Ground-state bootstrap of a circuit of five Josephson junctions on four islands

Superconducting islands 1, 2, 3 and 4 and the ground, 0, are joined by the junctions 1–2, 2–0, 2–3 (flux phase π), 3–0 and 3–4 (area 0.5). A junction of the default area, 1, has capacitance C and Josephson energy 3, in units of e²/2C. A further capacitance C joins each of 1–0, 2–0, 3–0 and 4–0. H = 4nᵀc⁻¹n + V, where c is the capacitance matrix in units of C, nⱼ = −i ∂/∂φⱼ counts Cooper pairs, with no cut-off, and
  V = −3 cos φ₂ − 3 cos φ₃ − 3 cos(φ₁ − φ₂) + 3 cos(φ₂ − φ₃) − 1.5 cos(φ₃ − φ₄).
Bound the ground energy E₀ on both sides.

Bounds, including derived ones, are rounded outwards (lower ones down, upper ones up). Gaps and growth factors come from the printed numbers.

Here c = [2, −1, 0, 0; −1, 4, −1, 0; 0, −1, 3.5, −0.5; 0, 0, −0.5, 1.5], so the charging energy is 2.3125n₁² + 1.25n₁n₂ + 0.375n₁n₃ + 0.125n₁n₄ + 1.25n₂² + 0.75n₂n₃ + 0.25n₂n₄ + 1.3125n₃² + 0.875n₃n₄ + 2.8125n₄². The ground state is invariant under (φ₁, φ₂, φ₃, φ₄) → (−φ₁, −φ₂, −φ₃, −φ₄). For an angle θ, write i[H, θ] = 2κm with [θ, m] = i, and V′ = i[m, V]. The stationarity of m sin tθ is the recursion 2κt⟨m cos tθ m⟩ = ⟨V′ sin tθ⟩ − ½κt³⟨cos tθ⟩. For instance, at t = 1:
  θ = φ₁ − φ₂: κ = 2.3125, m = (27n₁ − 10n₂ − 3n₃ − n₄)/37, V′ = (−30 sin φ₂ − 9 sin φ₃ + 111 sin(φ₁ − φ₂) + 21 sin(φ₂ − φ₃) − 3 sin(φ₃ − φ₄))/37
    ⟨m cos θ m⟩ = (1776 + 480⟨cos φ₁⟩ − 336⟨cos(φ₁ − φ₃)⟩ − 1369⟨cos(φ₁ − φ₂)⟩ + 144⟨cos(φ₁ − φ₂ + φ₃)⟩ − 144⟨cos(φ₁ − φ₂ − φ₃)⟩ − 480⟨cos(φ₁ − 2φ₂)⟩ − 1776⟨cos(2φ₁ − 2φ₂)⟩ + 48⟨cos(φ₁ − φ₂ + φ₃ − φ₄)⟩ − 48⟨cos(φ₁ − φ₂ − φ₃ + φ₄)⟩ + 336⟨cos(φ₁ − 2φ₂ + φ₃)⟩)/5476
  θ = φ₂: κ = 1.25, m = 0.5n₁ + n₂ + 0.3n₃ + 0.1n₄, V′ = 3 sin φ₂ + 0.9 sin φ₃ − 1.5 sin(φ₁ − φ₂) − 2.1 sin(φ₂ − φ₃) + 0.3 sin(φ₃ − φ₄)
    ⟨m cos θ m⟩ = 0.6 + 0.3⟨cos φ₁⟩ − 0.25⟨cos φ₂⟩ − 0.42⟨cos φ₃⟩ − 0.6⟨cos 2φ₂⟩ − 0.18⟨cos(φ₂ + φ₃)⟩ + 0.18⟨cos(φ₂ − φ₃)⟩ − 0.3⟨cos(φ₁ − 2φ₂)⟩ + 0.42⟨cos(2φ₂ − φ₃)⟩ − 0.06⟨cos(φ₂ + φ₃ − φ₄)⟩ + 0.06⟨cos(φ₂ − φ₃ + φ₄)⟩

For a real periodic F, H is the local energy ε = (H exp F)/exp F plus a positive form in the operators ∂ⱼ − ∂ⱼF. Take
  F = 0.7 cos φ₂ + 0.7 cos φ₃ + 0.6 cos(φ₁ − φ₂) − 0.6 cos(φ₂ − φ₃) + 0.3 cos(φ₃ − φ₄)
  ∂₁F = −0.6 sin(φ₁ − φ₂)
  ∂₂F = −0.7 sin φ₂ + 0.6 sin(φ₁ − φ₂) + 0.6 sin(φ₂ − φ₃)
  ∂₃F = −0.7 sin φ₃ − 0.6 sin(φ₂ − φ₃) − 0.3 sin(φ₃ − φ₄)
  ∂₄F = 0.3 sin(φ₃ − φ₄)
  ε = (−4853 − 840 cos φ₁ − 5540 cos φ₂ − 5484 cos φ₃ − 588 cos φ₄ + 504 cos(φ₁ − φ₃) − 5160 cos(φ₁ − φ₂) + 980 cos 2φ₂ + 588 cos(φ₂ + φ₃) + 360 cos(φ₂ − φ₄) + 5532 cos(φ₂ − φ₃) + 1029 cos 2φ₃ − 1680 cos(φ₃ − φ₄) − 252 cos(φ₁ − φ₂ + φ₃) + 252 cos(φ₁ − φ₂ − φ₃) + 840 cos(φ₁ − 2φ₂) − 1176 cos(2φ₂ − φ₃) + 168 cos(φ₂ + φ₃ − φ₄) − 168 cos(φ₂ − φ₃ + φ₄) − 1260 cos(φ₂ − 2φ₃) + 588 cos(2φ₃ − φ₄) + 1332 cos(2φ₁ − 2φ₂) − 72 cos(φ₁ − φ₂ + φ₃ − φ₄) + 72 cos(φ₁ − φ₂ − φ₃ + φ₄) − 504 cos(φ₁ − 2φ₂ + φ₃) + 1044 cos(2φ₂ − 2φ₃) − 360 cos(φ₂ − 2φ₃ + φ₄) + 468 cos(2φ₃ − 2φ₄))/3200
A sum of squares proves ε ≥ −5.4, so E₀ ≥ −5.4.

At level L, an operator O combines products of up to L of V's exponentials, and of up to L − 1 with one nⱼ. Every state has ⟨O†O⟩ ≥ 0, and the ground state is stationary and has ⟨O†[H, O]⟩ ≥ 0 too. The least and greatest ⟨H⟩ that they allow bound E₀, by exactly checked semidefinite duals. The gap is from the lower bound to the best trial energy, relative to the energy gained from V, −E₀ ≈ 4.14.

L | operators | lower, from ⟨O†O⟩ alone | lower | upper | gap | seconds
1 | 15 | −5.07 | −4.69 | none | 0.13 | 0.1
2 | 99 | −4.221 | −4.158 | −2.41 | 0.0039 | 110

Trial states give E₀ ≤ −3.18 (a product state) and E₀ ≤ −4.142 (all |nⱼ| ≤ 6). The bootstrap's upper bound can't pass about −3.72, the ground energy with n shifted by (0.5, 0, 0, 0.5), whose commutators are the same. With constraints left out at level 2:

restriction | lower | distance from the best trial energy grows by
no exponential multiplies an nⱼ | −4.26 | ×7.4
⟨O†[H, O]⟩ ≥ 0 only at level 1, stationarity kept | −4.216 | ×4.6
no new operator uses φ₁ − φ₂ | −4.32 | ×11

The constraints bound other means too. The last two columns are uncertified.

mean of | certified at level 2, with ⟨H⟩ ≤ the trial energy | an optimum of ⟨O†O⟩ ≥ 0 at level 1 | product state
cos(φ₁ − φ₂) | [0.653, 0.699] | 0.70 | 0.50
cos φ₂ | [0.36, 0.51] | 0.45 | 0.54

With a flux phase of 0 on junction 2–3 instead, level 2 and a trial state put E₀ in [−7.3151, −7.3058], lower by at least 3.14. The harmonic approximation min V + ½Σω, with min V ≈ −9 and ω ≈ 1.89, 2.45, 3.46, 3.90, gives −3.15, which is provably too high.